Weighted clusters for the spin-1/2 XY model on a bond-depleted checkerboard lattice, J = (1, 0.4), Δ = 0

Spins 1/2 sit on an infinite checkerboard lattice with 1/2 of its bonds removed. Its 2D cell has four sites (A1, A2, B1, B2), and B1(−1,−1) is B1 shifted by (−1,−1) cells. Each cell's six bonds form two symmetry classes:
class 1, J₁ = 1: A1–B1, A1–B1(−1,−1), A2–B2, A2–B2(1,−1) (making chains)
class 2, J₂ = 0.4: A1–A2, A1–A2(0,1) (making chains)
H = Σ J (SˣᵢSˣⱼ + SʸᵢSʸⱼ + Δ SᶻᵢSᶻⱼ) counts each bond once, with Δ = 0 and ħ = 1. Bound the ground-state energy per site, e.

Bounds are rounded outwards (lower ones down, upper ones up). Unless stated otherwise, gaps and percentages come from the printed numbers.

Let t₁, t₂ be the means of ⟨SˣSˣ + SʸSʸ⟩ over each class and z₁, z₂ those of ⟨SᶻSᶻ⟩ over each class. Then e = t₁ + 0.2 t₂. One bond splits by its total Sᶻ, with levels −0.5, 0.5, 0 in class 1; −0.2, 0.2, 0 in class 2. Term by term, e ≥ −0.5 − (1/2) × 0.2 = −0.6000.

Any state bounds e from above. These repeat a unit along the given cell vectors, perhaps with commuting or disjoint gates on top, so that interval arithmetic can evaluate them on the infinite lattice.
optimized unit | repeated by | e ≤
four unentangled spins | (1,0) (0,1) | −0.3 + 10⁻⁶
four spins with 6 commuting gates exp(−iθSᶻSᶻ), one a bond, in local axes | (1,0) (0,1) | −0.3421
two 12-site clusters | (2,0) (0,3) | −0.3421
two 10-site clusters joined by three 4-site gates | (2,−1) (1,2) | −0.3465

For Anderson's cluster bound, spread one cell's total couplings, 4 for t₁, 0.8 for t₂, 0 for z₁ and 0 for z₂, over the matching terms in a cluster, to make an operator W. Averaged over its symmetry copies, ⟨W⟩ = 4e in the ground state, so e ≥ λ/4 for its lowest eigenvalue λ. The weights can be tuned, and other terms added with weights that cancel over equivalent places, since neither changes that average. These are six of 50 clusters tried with tuned weights, each the best trade-off of bound and simplicity in its size range, except V, picked as a weaker contrast:
I, a class-1 bond with three of its four neighbours: A1, B1, A2(0,1), A1(1,1), B1(−1,−1)
II, A1 with its four neighbours and two further sites: A1, A2, A2(0,1), B1, B1(−1,−1), A1(1,1), A1(−1,−1)
III, B1 with its two neighbours and six further sites: B1, A1, A1(1,1), A2(0,1), A2(1,1), A2, A2(1,2), B1(1,1), B1(−1,−1)
IV, B1 with its two neighbours and eight further sites: B1, A1, A1(1,1), A2(0,1), A2(1,1), A2, A2(1,2), B1(1,1), B1(−1,−1), B2, B2(2,1)
V, a class-2 bond with its six neighbours and four further sites: A1, A2, B2, B1(−1,−1), A1(0,−1), A2(0,1), B1, B2(1,−1), B1(0,−1), B2(1,0), A1(−1,−1), A2(−1,1)
VI, B1 with its two neighbours and ten further sites: B1, A1, A1(1,1), A2(0,1), A2(1,1), A2, A2(1,2), B1(1,1), B1(−1,−1), B2(1,0), B2(1,1), B2, B2(2,1)

The table has certified lower bounds on e, with the number of free weights in brackets. The gap is from a row's best bound to the best trial state's energy, relative to that energy's magnitude, 0.3465.
cluster | sites | bonds by class | equal weights | tuned weights | added pair terms | added four-site terms | gap | seconds
I | 5 | 3+1 | −0.4020 | −0.3859 (4) | none free | none free | 11% | <0.1
II | 7 | 4+2 | −0.3934 | −0.3736 (2) | none free | none free | 7.8% | 0.2
III | 9 | 4+4 | −0.3781 | −0.3707 (4) | −0.3667 (8) | not run | 5.8% | 0.3
IV | 11 | 6+4 | −0.4180 | −0.3694 (6) | −0.3645 (12) | not run | 5.2% | 0.9
V | 12 | 8+3 | −0.4174 | −0.3723 (8) | −0.3695 (26) | not run | 6.6% | 3
VI | 13 | 8+4 | −0.4311 | −0.3684 (8) | −0.3624 (24) | not run | 4.6% | 8
On VI, tuned weights close 74% of the gap from −0.4311 and added pair terms 7.1%. The 11 sites of IV beat the 12 of V by 0.005.

Number the sites of IV from 1 to 11. Each row's terms share its weight evenly.
for | terms | equal weight | mean in a ground state of that W | tuned weight
t₁ | 1–2, 1–3 | 4/3 | −0.290 | 3.3
t₁ | 2–9, 3–8 | 4/3 | −0.379 | 0.64
t₁ | 6–10, 7–11 | 4/3 | −0.492 | 0.06
t₂ | 2–4, 3–5 | 0.4 | −0.231 | 0.28
t₂ | 2–6, 3–7 | 0.4 | −0.078 | 0.52
z₁ | 1–2, 1–3 | 0 | −0.075 | −1
z₁ | 2–9, 3–8 | 0 | −0.136 | 0.93
z₁ | 6–10, 7–11 | 0 | −0.242 | 0.07
z₂ | 2–4, 3–5 | 0 | −0.025 | 0.09
z₂ | 2–6, 3–7 | 0 | −0.005 | −0.09
Equal weights let t₁ be −0.492 on 6–10 but −0.290 on the equivalent 1–2. Tuning gives these two terms the weights 0.030 and 1.7, and both means become −0.326 in a mixture of the tuned W's lowest states. For total Sᶻ = 1/2, 3/2, 5/2, 7/2, 9/2, W's lowest levels are −1.4773, −1.4632, −1.4254, −1.3452, −0.9675, and no other sector goes below the least of them. With these rounded weights, interval Cholesky factorization proves W ≥ −1.4774, so e ≥ −0.3694.

That optimum still tells apart operators that the lattice makes equivalent. Added terms equalize the sets (a), (b) and (c) in turn, each the best of up to four tried, using five of the six further free weights.
set | added terms | mean just before its turn | weight
(a) | SˣSˣ + SʸSʸ on 1–4, 1–5 | 0.205 | −0.1
(a) | SˣSˣ + SʸSʸ on 2–10, 3–11 | 0.174 | −0.23
(a) | SˣSˣ + SʸSʸ on 6–9, 7–8 | 0.254 | 0.33
(b) | Sᶻ₁Sᶻ₄, Sᶻ₁Sᶻ₅ | −0.009 | −0.12
(b) | Sᶻ₂Sᶻ₁₀, Sᶻ₃Sᶻ₁₁ | −0.011 | −0.05
(b) | Sᶻ₆Sᶻ₉, Sᶻ₇Sᶻ₈ | 0.012 | 0.17
(c) | SˣSˣ + SʸSʸ on 1–6, 1–7 | 0.205 | −0.24
(c) | SˣSˣ + SʸSʸ on 4–9, 5–8 | 0.223 | 0.24
The ten earlier weights are now 2.87, 1.15, −0.02, 0.48, 0.32, −0.25, 0.15, 0.1, −0.11, 0.11. With this rounding, W ≥ −1.4602, so e ≥ −0.3651, a gain of 0.0043. With unrounded weights, the three steps bring 76%, 14% and 10% of the gain. The table's −0.3645 comes from a separate certificate, with all twelve free weights tuned to seven decimals.

The best lower bound is the table's entry for VI with added pair terms, whose certificate isn't printed. So −0.3624 ≤ e ≤ −0.3465, which is 0.0465 to 0.0624 below the unentangled state's −0.3. Quantum Monte Carlo on 1024 sites at temperature 1/40 gives an uncertified −0.3496 ± 0.0001, 81% of the way from the lower bound to the upper.
uncertified mean | optimum of cluster VI | best trial state | difference × coefficient in e
t₁ | −0.3205 | −0.3098 | 0.0107
t₂ | −0.2095 | −0.1837 | 0.0052
z₁ | −0.0888 | −0.0803 | 0.0000
z₂ | −0.0175 | −0.0017 | 0.0000
The last column adds up to 0.0159, which is cluster VI's gap.

Retuning cluster IV, without added terms, at other values of Δ gives these bounds, beside its uncertified means:
Δ | e ≥ | t₁ | t₂ | z₁ | z₂
−0.6 | −0.3196 | −0.31 | −0.25 | −0.06 | −0.02
−0.4 | −0.3339 | −0.32 | −0.24 | −0.07 | −0.02
−0.2 | −0.3506 | −0.32 | −0.23 | −0.09 | −0.02
0.2 | −0.3900 | −0.33 | −0.20 | −0.10 | −0.02
0.4 | −0.4124 | −0.33 | −0.19 | −0.11 | −0.02
0.8 | −0.4628 | −0.32 | −0.16 | −0.13 | −0.03
Used as a trial state at another Δ, the original ground state has energy e + (z₁ + 0.2 z₂)(Δ), which can't be below that row's bound. Since e ≤ −0.3465, Δ = 0.8 gives z₁ + 0.2 z₂ ≥ (−0.4628 + 0.3465)/0.8 ≥ −0.146 and Δ = −0.6 gives z₁ + 0.2 z₂ ≤ (−0.3196 + 0.3465)/(−0.6) ≤ −0.044.